Weighted cluster bounds for the t–J model on a chain with four-rings, pentagons and four sites per cell at n = 5/8

Spin-½ electrons move on an infinite one-dimensional lattice with sites A, B, C and D in each cell, and the operators c are projected so that no site is doubly occupied. Each cell's bonds, with the far end's cell offset in brackets, are of five types:
  α: A–B
  β: A–C
  γ: A–D
  δ: A–C(1), C–A(1)
  ζ: D–D(1)
Coordination numbers are 5 for A, 1 for B, and 3 for C and D.

  H = Σ_bonds [−t T_ij + J(S_i·S_j − (1/4) n_i n_j)],

with T_ij = Σ_σ (c†_iσ c_jσ + h.c.), n_i = n_i↑ + n_i↓ and S_i the spin at i. Here t = −1 and J = 1. There are n = 5/8 electrons per site, or 5/2 per cell, and e is the ground-state energy per site. How well do clusters of 2 to 10 sites bound e from below?

Bounds are rounded outwards (lower ones down, upper ones up). Gaps come from the printed numbers.

Single bonds. First write H as a sum of two-site operators h.
  α, 1 per cell (1 = A, 2 = B): h = T_12 + S_1·S_2 − 0.25 n_1 n_2. With N = 0 to 2 electrons the lowest levels are 0, −1 and −1.
  β, 1 per cell (1 = A, 2 = C): the same h as α.
  γ, 1 per cell (1 = A, 2 = D): the same h as α.
  δ, 2 per cell (1 = A, 2 = C): the same h as α.
  ζ, 1 per cell (1 = D, 2 = D): the same h as α.
The minima add, so e ≥ [−1 − 1 − 1 + 2 × (−1) − 1]/4 = −1.5000.

Upper bounds come from trial states. Uncorrelated sites, filled at random, have energy −75/512. A Fermi sea with one fixed spin direction on each site (a net spin of 0.06 per site) gives e ≤ −0.7100. Matrix-product states of bond dimension 16, 40 and 100 give e ≤ −0.8853, −0.9302 and −0.9486. A gap is the distance from a lower bound to −0.9486, relative to the energy −75/512 + 0.9486 ≈ 0.8021 gained over the uncorrelated sites.

Anderson's clusters. Averaging a ground state over the lattice's symmetries keeps its energy and gives equivalent terms equal means. So if a cluster operator h has the same total coefficient, for each type of term, as one cell of H − μ Σ n_i, then 4e − 2.5μ = ⟨h⟩, which is at least the lowest level λ of h over all sectors of particle number and Sᶻ. Each bound has its own best μ, and a cluster's means refer to a mixture of the lowest states of h with the right density. Several clusters (I, II, …) may share h, and then their λ add. In equal sharing, each of them counts once for every symmetric copy that it has per cell. The table gives the lower bound on e when each total is shared equally, and when the shares are optimized. Sites are named by position, so B1 is site B of cell 1.
row | sites | shape | bonds | largest sector | equal weights | optimized | gap | seconds
(a) | A0 B0 C0; A0 D0 C1; A0 D0 D1 | path; path; path | 1α 1β; 1γ 1δ; 1γ 1ζ | 6 | −1.4855 | −1.4727 | 65% | <0.1
(b) | A0 B0 C0; A0 D0 D1; A0 B0 C1 | path; path; path | 1α 1β; 1γ 1ζ; 1α 1δ | 6 | −1.4645 | −1.4644 | 64% | <0.1
(c) | A0 B0 C0 D0; A0 D0 C1 D1 | star; path | 1α 1β 1γ; 1γ 1δ 1ζ | 12 | −1.3601 | −1.3472 | 50% | <0.1
(d) | A0 B0 D0 D1; A0 A1 C1 A2 | path; star | 1α 1γ 1ζ; 1β 2δ | 12 | −1.3036 | −1.2853 | 42% | <0.1
(e) | A0 C0 D0 A1 D1; A0 B0 C0 A1 C1 | 5-ring; 4-ring, one dangling site | 1β 2γ 1δ 1ζ; 1α 2β 2δ | 30 | −1.2490 | −1.2253 | 34% | 0.2
(f) | A0 B0 C0 D0 C1; D0 A1 B1 D1 D2 | star; tree | 1α 1β 1γ 1δ; 1α 1γ 2ζ | 30 | −1.2188 | −1.1888 | 30% | 0.1
(g) | A0 B0 C0 D0 A1 D1 | 5-ring, one dangling site | 1α 1β 2γ 1δ 1ζ | 90 | −1.2718 | −1.2679 | 40% | <0.1
(h) | A0 B0 C0 D0 C1 D1 | tree | 1α 1β 1γ 1δ 1ζ | 90 | −1.1919 | −1.1886 | 30% | <0.1
(i) | A0 B0 C0 D0 A1 C1 D1 | 4-ring, two 5-rings, one dangling site | 1α 2β 2γ 2δ 1ζ | 210 | −1.1755 | −1.1522 | 25% | 0.2
(j) | C0 D0 A1 B1 C1 D1 C2 | tree | 1α 1β 1γ 2δ 1ζ | 210 | −1.0714 | −1.0695 | 15% | 0.1
(k) | A0 B0 C0 D0 A1 B1 C1 D1 | 4-ring, two 5-rings, two dangling sites | 2α 2β 2γ 2δ 1ζ | 560 | −1.1421 | −1.1421 | 24% | 0.1
(l) | C0 D0 A1 B1 C1 D1 C2 D2 | tree | 1α 1β 1γ 2δ 2ζ | 560 | −1.0585 | −1.0584 | 14% | 0.2
(m) | A0 C0 D0 A1 B1 C1 D1 A2 C2 | two 4-rings, two 5-rings, one dangling site | 1α 3β 2γ 4δ 1ζ | 1680 | −1.1253 | −1.0508 | 13% | 4
(n) | A0 D0 A1 B1 C1 D1 A2 D2 D3 | two 5-rings, two dangling sites | 1α 1β 3γ 2δ 3ζ | 1680 | −1.1581 | −1.1424 | 24% | 1
(o) | A0 C0 D0 A1 B1 C1 D1 A2 C2 D2 | two 4-rings, four 5-rings, one dangling site | 1α 3β 3γ 4δ 2ζ | 4200 | −1.0746 | −1.0309 | 10% | 5
With equal weights (g), (k), (m), (n) and (o) each lose to some smaller cluster. Optimized, (m) with 9 sites beats every equal-weight row. At equal size, optimized (h) beats (g), (j) beats (i) and (l) beats (k) despite having fewer bonds.

Number the sites as listed, from 1. Row (c) has bonds α 12, β 13, γ 14 in I and γ 12, δ 13, ζ 24 in II. Its optimized weights, at μ = −0.07, round to
  h on I = T_12 + T_13 + 0.4 T_14 + S_1·S_2 + S_1·S_3 + 0.8 S_1·S_4 − 0.25 n_1 n_2 − 0.25 n_1 n_3 + 0.41 n_1 n_4 − 0.29 n_1 + 0.07 n_2 − 0.05 n_3 − 0.37 n_4.
  h on II = 0.6 T_12 + 2 T_13 + T_24 + 0.2 S_1·S_2 + 2 S_1·S_3 + S_2·S_4 − 0.66 n_1 n_2 − 0.5 n_1 n_3 − 0.25 n_2 n_4 + 0.36 n_1 + 0.12 n_3 + 0.4 n_2 + 0.04 n_4.
With 0, 1, 2, … electrons the lowest levels are about 0.00, −1.63, −2.361, −2.362, −1.90 on I; 0.00, −1.86, −2.853, −2.852, −2.74 on II. The proved minima give e ≥ [−2.3616 − 2.8530 − 0.07 × 2.5]/4 = −1.3474. A separate certificate, not shown, has less rounded coefficients, and its own minima over all particle numbers give −1.3472.

Row (g) has bonds α 12, β 13, γ 14 56, δ 35, ζ 46. Its optimized weights, at μ = −0.35, round to
  h = T_12 + T_13 + 0.73 T_14 + 0.27 T_56 + 2 T_35 + T_46 + S_1·S_2 + S_1·S_3 + 0.82 S_1·S_4 + 0.18 S_5·S_6 + 2 S_3·S_5 + S_4·S_6 − 0.25 n_1 n_2 − 0.25 n_1 n_3 + 0.09 n_1 n_4 − 0.34 n_5 n_6 − 0.5 n_3 n_5 − 0.25 n_4 n_6 − 0.07 n_1 + 0.42 n_5 + 0.35 n_2 + 0.35 n_3 − 0.03 n_4 + 0.38 n_6.
The levels are about 0.00, −2.05, −3.44, −4.195, −4.197, −3.87, −3.24. The proved minimum gives e ≥ [−4.1967 − 0.35 × 2.5]/4 ≥ −1.2680. A separate certificate with less rounded coefficients gives −1.2679.

Row (h) has bonds α 12, β 13, γ 14, δ 15, ζ 46. Its optimized weights, at μ = −0.01, round to
  h = T_12 + T_13 + T_14 + 2 T_15 + T_46 + S_1·S_2 + S_1·S_3 + S_1·S_4 + 2 S_1·S_5 + S_4·S_6 − 0.25 n_1 n_2 − 0.25 n_1 n_3 − 0.25 n_1 n_4 − 0.5 n_1 n_5 − 0.25 n_4 n_6 + 0.01 n_1 + 0.01 n_2 − 0.09 n_3 + 0.1 n_5 − 0.2 n_4 + 0.21 n_6.
The levels are about 0.00, −2.67, −4.15, −4.728, −4.729, −4.704, −4.07. The proved minimum gives e ≥ [−4.7293 − 0.01 × 2.5]/4 ≥ −1.1886.

Row (j) has bonds α 34, β 35, γ 36, δ 13 37, ζ 26. In its certificate, at μ = 0.07, h is the sum over rows of the coefficient times the average of the operators.
operators | equal share | mean at equal shares (uncertified) | optimized coefficient, rounded
n_i on C, total −0.07:
  n_1, n_7 | 2/3 | 0.37 | −0.05
  n_5 | 1/3 | 0.37 | −0.02
n_i on D, total −0.07:
  n_2 | 1/2 | 0.99 | 0.27
  n_6 | 1/2 | 0.96 | −0.34
The terms that leave no choice add T_34 + T_35 + T_36 + 2(T_13 + T_37)/2 + T_26 + S_3·S_4 − 0.25 n_3 n_4 + S_3·S_5 − 0.25 n_3 n_5 + S_3·S_6 − 0.25 n_3 n_6 + 2(S_1·S_3 + S_3·S_7)/2 − 0.5(n_1 n_3 + n_3 n_7)/2 + S_2·S_6 − 0.25 n_2 n_6 − 0.07 n_3 − 0.07 n_4.
The levels are about 0.00, −2.38, −3.85, −4.448, −4.453, −4.451, −4.441, −4.12. The proved minimum gives e ≥ [−4.4534 + 0.07 × 2.5]/4 = −1.0696. A separate certificate with less rounded coefficients gives −1.0695. Equal weights let ⟨n_2⟩ exceed ⟨n_6⟩ by 0.03, and the optimum brings both to about 0.95.

The gap 0.1209 of (j) splits among the terms of H by the difference of their uncertified means:
term | coefficient per site | mean in the bound | in the best trial state | part of the gap
T_ij on α bonds | 0.25 | −0.4871 | −0.5393 | −0.013
T_ij on β bonds | 0.25 | −0.5743 | −0.3867 | 0.047
T_ij on γ bonds | 0.25 | −0.2144 | −0.3641 | −0.037
T_ij on δ bonds | 0.5 | −0.5743 | −0.3925 | 0.091
T_ij on ζ bonds | 0.25 | −0.0897 | −0.4390 | −0.087
S_i·S_j on α bonds | 0.25 | −0.1123 | −0.1843 | −0.018
n_i n_j on α bonds | −0.0625 | 0.3091 | 0.3306 | −0.001
S_i·S_j on β bonds | 0.25 | −0.1125 | −0.0938 | 0.005
n_i n_j on β bonds | −0.0625 | 0.1754 | 0.3596 | −0.012
S_i·S_j on γ bonds | 0.25 | −0.0726 | −0.1043 | −0.008
n_i n_j on γ bonds | −0.0625 | 0.5882 | 0.4299 | 0.010
S_i·S_j on δ bonds | 0.5 | −0.1125 | −0.0859 | 0.013
n_i n_j on δ bonds | −0.125 | 0.1754 | 0.3576 | −0.023
S_i·S_j on ζ bonds | 0.25 | −0.6616 | −0.1604 | 0.125
n_i n_j on ζ bonds | −0.0625 | 0.8963 | 0.4288 | 0.029

Result: −1.0309 ≤ e ≤ −0.9486, a gap of 10%. The lower bound comes from row (o), by a separate certificate that is not shown. The best mean-field energy found, −0.7100, is too high by 0.2386 to 0.3209.